Smearing bounds for a quantum plasma of two species

Point charges Z fill space on a rigid background of charge density −3/(4πr_s³), with Coulomb forces, in Hartree units. We bound the ground-state energy per particle, ε, at r_s = 0.2, 1, 3 and 20.

Species | Fixed share | Z | Mass | Statistics
A | 0.6 | 2 | 1 | Fermi, one flavour
B | 0.4 | 3 | 2 | Bose

Bounds are rounded outwards (lower ones down, upper ones up) unless marked ≈, and each species' trial energy is rounded up. Gaps come from the printed numbers.

Following Lieb and Narnhofer, smear each charge over a radius R, with a share Q(y) of it within yR. By Newton's theorem that lowers the repulsion, and with the self-energies Z²α/R added the electrostatic energy is positive. Here α = (1 + ∫₀¹Q²/y² dy)/2. The background costs ZβR²/(2r_s³) more, with β = ∫₀¹y² dQ. The best R = r_s∛(Zα/β) bounds the potential energy by −cZ^(5/3)/r_s, where c = (3/2)∛(α²β).

(a) The density ∝ y(1 + 4y²) has Q = (3/11)y⁴ + (8/11)y⁶, so Q²/y² = (9/121)y⁶ + (48/121)y⁸ + (64/121)y¹⁰. Then 2α = 1 + 9/847 + 16/363 + 64/1331 = 30824/27951, and β = 2/11 + 6/11 = 8/11. So ∛(α/β) = 0.9118 and c ≤ 0.9071.

(b) The density ∝ y³(1 + y)(1 − y³) has Q = (105/62)y⁶ + (45/31)y⁷ − (35/31)y⁹ − (63/62)y¹⁰, so Q²/y² = (11025/3844)y¹⁰ + (4725/961)y¹¹ + (2025/961)y¹² − (3675/961)y¹³ − (12915/1922)y¹⁴ − (2835/961)y¹⁵ + (1225/961)y¹⁶ + (2205/961)y¹⁷ + (3969/3844)y¹⁸. Then 2α = 1 + 11025/42284 + 1575/3844 + 2025/12493 − 525/1922 − 861/1922 − 2835/15376 + 1225/16337 + 245/1922 + 3969/73036 = 840774613/710202064, and β = 315/248 + 35/31 − 315/341 − 105/124 = 1715/2728. So ∛(α/β) = 0.9801 and c ≤ 0.9059.

(c) The density ∝ y²(1 + 5y)(1 − y²) has Q = (168/223)y⁵ + (700/223)y⁶ − (120/223)y⁷ − (525/223)y⁸, so Q²/y² = (28224/49729)y⁸ + (235200/49729)y⁹ + (449680/49729)y¹⁰ − (344400/49729)y¹¹ − (720600/49729)y¹² + (126000/49729)y¹³ + (275625/49729)y¹⁴. Then 2α = 1 + 3136/49729 + 23520/49729 + 40880/49729 − 28700/49729 − 720600/646477 + 9000/49729 + 18375/49729 = 786620/646477, and β = 120/223 + 525/223 − 280/669 − 420/223 = 395/669. So ∛(α/β) = 1.010 and c ≤ 0.9036.

The uniform ball has α = β = 3/5 and c = 9/10, the best of these. Here ⟨Z^(5/3)⟩ = 0.6 × 3.1748 + 0.4 × 6.2403 = 4.4010, which one radius for all would raise to ∛(⟨Z²⟩²⟨Z⟩) = ∛(6² × 2.4) = 4.4208. Ideal Fermi seas bound the kinetic energy by (0.6 × 0.69608)/r_s² ≈ 0.41765/r_s². From above, fermions take the best of a Fermi sea and a polarized determinant of Gaussians on a bcc lattice while bosons take a Bogoliubov state or a bcc crystal of Gaussians. The species are either mixed but independent, or apart in neutral domains, and the table has each one's energy per particle.

r_s | 0.2 | 1 | 3 | 20
ε ≥, uniform balls of one radius | −9.46 | −3.562 | −1.280 | −0.1979
ε ≥, (a) | −9.52 | −3.575 | −1.285 | −0.1986
ε ≥, (b) | −9.50 | −3.570 | −1.283 | −0.1983
ε ≥, (c) | −9.45 | −3.560 | −1.280 | −0.1978
ε ≥, uniform balls with R ∝ ∛Z | −9.37 | −3.544 | −1.274 | −0.1971
A mixed | 10.13 (sea) | −0.758 (sea) | −0.464 (crystal) | −0.0961 (crystal)
B mixed | −8.37 (Bogoliubov) | −3.138 (crystal) | −1.228 (crystal) | −0.2073 (crystal)
ε ≤, mixed | 2.73 | −1.710 | −0.769 | −0.1405
A apart | 18.47 (sea) | −0.727 (sea) | −0.542 (crystal) | −0.1184 (crystal)
B apart | −10.45 (Bogoliubov) | −3.750 (crystal) | −1.509 (crystal) | −0.2590 (crystal)
ε ≤, apart | 6.91 | −1.936 | −0.928 | −0.1746
best gap/(0.9⟨Z^(5/3)⟩/r_s) | 61% | 41% | 26% | 11%